Delsarte–Yudin and Cohn–Woo three-point bounds for 18 particles on the sphere S⁵ with the Yukawa repulsion exp(−1.2r)/r

N = 18 classical particles lie on the unit sphere in ℝ⁶, and r is the chord between two. The energy E sums exp(−1.2r)/r over all 153 pairs, and E₀ is its minimum.

Bounds are rounded outwards (lower ones down, upper ones up). The percentages that pairs and triples leave or close come from the printed bounds.

Write exp(−1.2r)/r as f(t), with t = x·y = 1 − r²/2. The zonal polynomials of S⁵ are P₁ = t, P₂ = (6t² − 1)/5, P₃ = (8t³ − 3t)/5, P₄ = (80t⁴ − 48t² + 3)/35, … By the addition theorem, each structure factor S_k = 1 + (1/9) Σ_pairs P_k(t) is a sum of squares. For h = Σ c_k P_k,
E = 162 c₀ − 9 h(1) + Σ_pairs (f − h) + 9 Σ_(k≥1) c_k S_k,
so E₀ ≥ 162 c₀ − 9 h(1) if h ≤ f and c₁, c₂, … ≥ 0.

Where should h touch f? The uniform moments are ⟨t^j⟩ = 0, 1/6, 0, 1/16, … If S₁ to S_m vanished, a particle's 17 partners would have Σ t^j = 18⟨t^j⟩ − 1 = −1, 2, −1, 1/8, … up to j = m. Rule m, the Gauss or Radau quadrature for these sums, puts w partners at each root t of a polynomial. As f's derivatives are nonnegative, its Hermite interpolant there is an h ≤ f. Each has c_k ≥ 0, and proves E₀ ≥ 9 Σ w f. The last column is the rule's own 1 + Σ w P_(m+1)(t), which no real configuration can make negative. All entries are calculated from the unrounded t and w.
m | polynomial | t (w) | f(t) | lower bound | S_(m+1)
1 | 17t + 1 | −1/17 (17) | 0.1199 | 18.33 | −2.3
2 | (t + 1)(16t − 1) | −1 (1.94), 1/16 (15.06) | 0.04536, 0.1412 | 19.931 | −1.5
3 | 11t² + 5t − 1 | −0.605 (4.71), 0.150 (12.29) | 0.06503, 0.1605 | 20.511 | 1.2
At m = 4, the rule has a root outside (−1, 1). Rule 3 has S₅ = 2.1, S₆ = 0.64, S₇ = 0.40, S₈ = 1.3, S₉ = 1.2, and nothing negative up to k = 16, so by duality those degrees add nothing.

For an explicit h of degree 3, round the nodes to −0.6, −0.6, 0.2, 0.2 (doubled where h is tangent). Calculated unrounded and shown to 5 decimals, f's divided differences are
order 0: 0.06534, 0.06534, 0.17327, 0.17327
order 1: 0.06425, 0.13492, 0.27267
order 2: 0.08834, 0.1722
order 3: 0.10482
h = 0.06534 + 0.06425(t + 0.6) + 0.08834(t + 0.6)² + 0.10482(t + 0.6)²(t − 0.2)
= 0.12814 + 0.18283t + 0.19316t² + 0.10482t³
= 0.16033 + 0.22214 P₁ + 0.16097 P₂ + 0.06551 P₃.
Here f − h = (t + 0.6)²(t − 0.2)² f⁽⁴⁾(ξ)/24 ≥ 0, h(1) = 0.60895 and E₀ ≥ 20.49.

Could real particles follow rule 3? Call its shells A, B. The polynomials ℓ_a = Σ ℓ_ak P_k that are 1 on shell a and 0 on the others are 0.199 − 1.3242 P₁, 0.801 + 1.3242 P₁. Sums of their products would be uniform averages, so a pair in shell c, at t, would carry 18 Σ ℓ_ak ℓ_bk P_k(t)/n_k − ℓ_a(1)δ_bc − ℓ_b(1)δ_ac triangles with the other sides a and b, where n_k = 1, 6 counts harmonics. The table uses the unrounded t and ℓ.
ab on c | Gram determinant | count
AA on A | −0.54 | −0.219
AB on A | 0.356 | 3.926
BB on A | 0.562 | 8.366
AA on B | 0.356 | 1.504
AB on B | 0.562 | 3.204
BB on B | 0.939 | 8.088
The count is negative for AA on A. About one particle, each of its B partners would see others at azimuthal cosines −0.642 (×3.204), 0.131 (×8.088), so (from the unrounded values) their structure factors on S⁴ would start 0, 0, 0.3, 1.29, 2.05, 0.47.

For three distinct particles x, y, z let u = x·y, v = x·z, p = y·z − uv and q = (1 − u²)(1 − v²). The zonal polynomials of the azimuths about x become Q₀ = 1, Q₁ = p, Q₂ = (5p² − q)/4, Q₃ = (7p³ − 3pq)/4, Q₄ = (21p⁴ − 14p²q + q²)/8, Q₅ = (33p⁵ − 30p³q + 5pq²)/8, … Averaged over triples, M_k[i, j] = 16⟨u^i v^j Q_k⟩ + ⟨u^(i+j) (1 − u²)^k⟩ is positive semidefinite, by the same addition theorem, and the Gram determinant requires q ≥ p². A semidefinite program adds this up to total degree D, and interval arithmetic verifies its bound.
D | moments | nearest shells t (w) with w > 0.06, uncertified | lower bound | seconds
6 | 22 | −1 (0.1), −0.59 (4.5), −0.06 (1), 0.16 (11.3) | 20.5312 | 0.1
8 | 40 | −0.64 (3.9), −0.23 (1.5), 0.14 (10.4), 0.3 (1.2) | 20.5830 | 0.1
10 | 66 | −0.72 (1.1), −0.57 (3.3), −0.02 (3.3), 0.18 (9), 0.32 (0.3) | 20.5868 | 0.3
12 | 101 | −0.77 (0.3), −0.58 (4.4), −0.19 (0.5), 0.09 (3.4), 0.19 (8.4) | 20.5903 | 1.8
14 | 146 | …, −0.63 (1.8), −0.54 (3), −0.03 (1), 0.17 (10.8), 0.3 (0.2) | 20.5907 | 5.8
16 | 203 | −0.57 (5.2), 0.16 (11.8) | 20.5910 | 28

The best of 1000 numerical descents has, numerically, 3 kinds of site (12 + 4 + 2), with t from −0.808 to 0.316. Its verified energy gives 20.5910 ≤ E₀ ≤ 20.6296. Random positions average 27.642, so the correlation energy (the amount that the upper bound saves) is 7.012. Pairs alone leave 1.7% of the correlation energy. Triples close 17.0% of that at D = 6, 60.7% at D = 8, 63.9% at D = 10, 66.9% at D = 12, 67.2% at D = 14 and 67.5% at D = 16, leaving 0.55%.

At D = 8 the gain over pairs (uncertified) falls to 57% without M₀, 29% without M₁ and 59% without M₂. It stays above 95% without any one of q ≥ p², M₃ and M₄. At D = 16, S₁ to S₅ are 0, 0, 0.15, 0.99, 2.1 in the relaxed optimum (where 0 means under 10⁻⁴) and 6.5×10⁻⁷, 0.011, 0.098, 1.2, 1.9 in the trial. On the trial, the certificate's slack comes from penalized triangles (42%), M₂ (21%), M₁ (21%), M₃ (11%) and smaller terms (5%). No pair's slack can exceed the gap, so interval bounds on it show that a ground state has every r in [0.4, 0.48] or [0.8, 2].